Free energy of the spin-½ anisotropic XY antiferromagnet in a field on the kagome lattice at T = 6

The infinite kagome lattice has sites A, B and C in each cell (x,y). The bonds are A–B, A–B(−1,0), A–C, A–C(0,−1), B–C, B–C(1,−1) and their translates, where a bare letter means cell 0. Each site has Pauli matrices X, Y, Z, and H is the sum of 2 XᵢXⱼ + YᵢYⱼ over bonds and −3 Zᵢ over sites. Bound f = −T ln tr e^(−H/T) per site.

Bounds are rounded outwards (lower ones down, upper ones up). Gaps and their scale Δ come from the printed numbers, and Δ is rounded up.

Cover the lattice with copies of a tile of N sites. The product of their Gibbs states gives Nf ≤ −T ln tr e^(−H_tile/T) + ⟨cut bonds⟩ (Gibbs–Bogoliubov). For a lower bound, put bonds related by H's symmetries in one class, and divide each coupling in the tile by the share of its class that the tiles keep. H is then the mean of that tiling's symmetric images, and as f is concave in H, Nf is at least the scaled tile's free energy.

The tile 1 = A, 2 = B, 3 = C has these levels.
even number of ↓: on ↑↑↑, ↑↓↓, ↓↑↓, ↓↓↑, [−9, 1, 1, 1; 1, 3, 3, 3; 1, 3, 3, 3; 1, 3, 3, 3] gives −2√21, 0 (×2), 2√21
odd number of ↓: on ↑↑↓, ↑↓↑, ↓↑↑, ↓↓↓, [−3, 3, 3, 1; 3, −3, 3, 1; 3, 3, −3, 1; 1, 1, 1, 9] gives −6 (×2), 6 − 2√3, 6 + 2√3
The trace is e^(1.527525) + 2e^(1) + 2 + e^(−0.42265) + e^(−1.5275) + e^(−1.5774) ≈ 13.1222, and the cut bonds average zero, so f ≤ −5.1486. Scaling 1–2, 1–3, 2–3 by 2 makes the trace e^(1.5817) + 2e^(3/2) + 2e^(1/2) + e^(−0.923) + e^(−2.077) + e^(−2.582) ≈ 17.722, so f ≥ −5.7497.

These are the bounds from the most compact tiles found, with times that leave out that search.
N | bonds kept | f ≥ | f ≤ | time
3 | 3 of 6 | −5.7497 | −5.1486 | 0.01 s
6 | 7 of 12 | −5.7130 | −5.2032 | 0.02 s
9 | 12 of 18 | −5.6015 | −5.2378 | 0.1 s

Now order the sites by y, then x, then letter. Give each a shield, a few earlier sites, and let h be its bonds to earlier sites plus its field. By strong subadditivity, f is at least the mean over sites of ⟨h⟩ − T[S(site and shield) − S(shield)]. Each term alone is at least −T ln λmax(R), where R is e^(−h/T) traced over the site.
A has the earlier neighbours B(−1,0), C(0,−1), and R has eigenvalues 2.255, 2.372, 2.744, 2.861. Its shield then grows by C(1,−1), C(−1,0).
B has the earlier neighbours A, C(1,−1), and R has eigenvalues 2.255, 2.372, 2.744, 2.861. Its shield then grows by C(2,−1), C(−1,0).
C has the earlier neighbours B, A, and R has eigenvalues 2.255, 2.372, 2.744, 2.861. Its shield then grows by C(−1,0), C(2,−1).
So −2 ln(2.861 × 2.861 × 2.861) gives f ≥ −6.31. The Markov entropy decomposition instead minimizes that mean over density matrices that agree wherever their images under H's symmetries overlap, with shields grown to k sites. Its gap to the best tiling's f ≤ −5.2378 is given relative to Δ = 1.27, the most that the best lower bound lets f lie below −T ln 2.
k | unknown averages | f ≥ | gap/Δ | time
2 | 15 | −5.4675 | 18% | 0.1 s
3 | 101 | −5.4269 | 15% | 0.2 s
4 | 539 | −5.4256 | 15% | 2 s

These are some uncertified averages in the density matrices that attain those bounds, with a dash where none of them holds the sites.
average | k = 2 | k = 3 | k = 4
⟨XX⟩ on A, B | −0.207 | −0.196 | −0.195
⟨YY⟩ on A, B | −0.103 | −0.102 | −0.101
⟨Z⟩ on A | 0.392 | 0.395 | 0.395
⟨XX⟩ on A, C(1,−1) | 0.666 | 0.057 | 0.046
⟨XX⟩ on B(−1,0), C(1,−1) | – | −0.060 | −0.013
⟨XX⟩ on C(0,−1), C(1,−1) | – | −0.008 | −0.018
⟨XX⟩ on A, C(2,−1) | – | 0.273 | 0.051

For comparison, the high-temperature series −T ln 2 − (19/2)T⁻¹ + 6T⁻² + (715/12)T⁻³ is no bound. It is set beside the bounds on f here.
T | k = 3 ≥ | tiles ≤ | series
24 | −17.018 | −16.952 | −17.017
12 | −9.043 | −8.923 | −9.033
6 | −5.427 | −5.237 | −5.300
3 | −3.988 | −3.754 | −2.373
3/2 | −3.468 | −3.254 | 12.948